Relaxation rate of a birth–death process with inflow

A count n = 0, 1, 2, … rises by one at rate b(n) = 3 (inflow) and falls by one at rate d(n) = 0.1n(n + 1) + 0.5 min(n, 1) (recombination with an excess partner + service). Bound the generator's gap Δ, with no cut-off on n.

Bounds are rounded outwards (lower ones down, upper ones up), and the constant B in Hardy's inequality is rounded up. Percentages come from the printed bounds.

For any observable f, the differences f(n+1) − f(n) decay under a tridiagonal matrix whose row n is −d(n), a(n) = b(n) + d(n+1), −b(n+1). Constants drop out, so its lowest level is Δ. A positive trial vector with successive ratios v(n) gives Chen's Barta-type bound Δ ≥ inf κ(n), κ = a(n) − d(n)/v(n−1) − b(n+1)v(n).
With v = 1, κ = 0.2n + 0.2 for n ≥ 1, and runs 0.7, 0.4, 0.6, 0.8, 1, 1.2, …. Its least value is at n = 1, so Δ ≥ 2/5.

From π(n+1)/π(n) = b(n)/d(n+1), the equilibrium π runs 0.0093, 0.040, 0.109, 0.192, 0.230, 0.197, 0.126, 0.062, 0.024, 0.0076, …, with median 4. Hardy's inequality gives Δ ≥ 1/(4B), where B is the largest product of a tail's probability and the resistance Σ1/(πb) between it and the median. From the unrounded π, the largest on each side are 0.158 × 4.80 for n ≤ 2 and 0.222 × 3.14 for n ≥ 6. So Δ ≥ 1/(4 × 0.759) ≥ 0.329.

To force κ ≥ x, take p(n) = b(n+1)v(n) from the pivots p(n) = a(n) − x − b(n)d(n)/p(n−1):
n | b | d | a | p at x = 0.93, rounded down | at 0.94, up
0 | 3 | 0 | 3.7 | 2.77 | 2.76
1 | 3 | 0.7 | 4.1 | 2.411 | 2.4
2 | 3 | 1.1 | 4.7 | 2.401 | 2.385
3 | 3 | 1.7 | 5.5 | 2.445 | 2.422
4 | 3 | 2.5 | 6.5 | 2.502 | 2.464
5 | 3 | 3.5 | 7.7 | 2.573 | 2.499
6 | 3 | 4.7 | 9.1 | 2.69 | 2.518
7 | 3 | 6.1 | 10.7 | 2.967 | 2.493
8 | 3 | 7.7 | 12.5 | 3.784 | 2.295
9 | 3 | 9.5 | 14.5 | – | 1.142
10 | 3 | 11.5 | 16.7 | – | −14.45
As p(8) ≥ b(9), continue with v = 1. Then κ(9 + j) − 0.93 ≥ 0.2j + 1.07 ≥ 0, so Δ ≥ 0.93. The pivot −14.45 shows that a finite block has a level at or below 0.94, so Δ ≤ 0.94.

The same two tests, with x optimized:
pivots kept | tail v | Δ ≥ | Δ ≤ | width over the best upper bound | seconds
2 | 1 | 0.453 | 2.44 | 212% | 0.03
4 | 1 | 0.682 | 1.48 | 85% | 0.03
6 | 1 | 0.869 | 1.10 | 25% | 0.02
8 | 1 | 0.9298 | 0.967 | 4.0% | 0.02
10 | 1 | 0.93763 | 0.9405 | 0.31% | 0.02
12 | 1 | 0.938088 | 0.938195 | 0.011% | 0.03
14 | 1 | 0.938102 | 0.938105 | <0.001% | 0.03

So 0.938102 ≤ Δ ≤ 0.938105, a width of under 0.001% of the upper bound. Hardy reaches 35% of that bound, and v = 1 reaches 43%. The test function n has ⟨b⟩/Var n ≈ 3.00/3.02, about 1.06 times that bound (uncertified).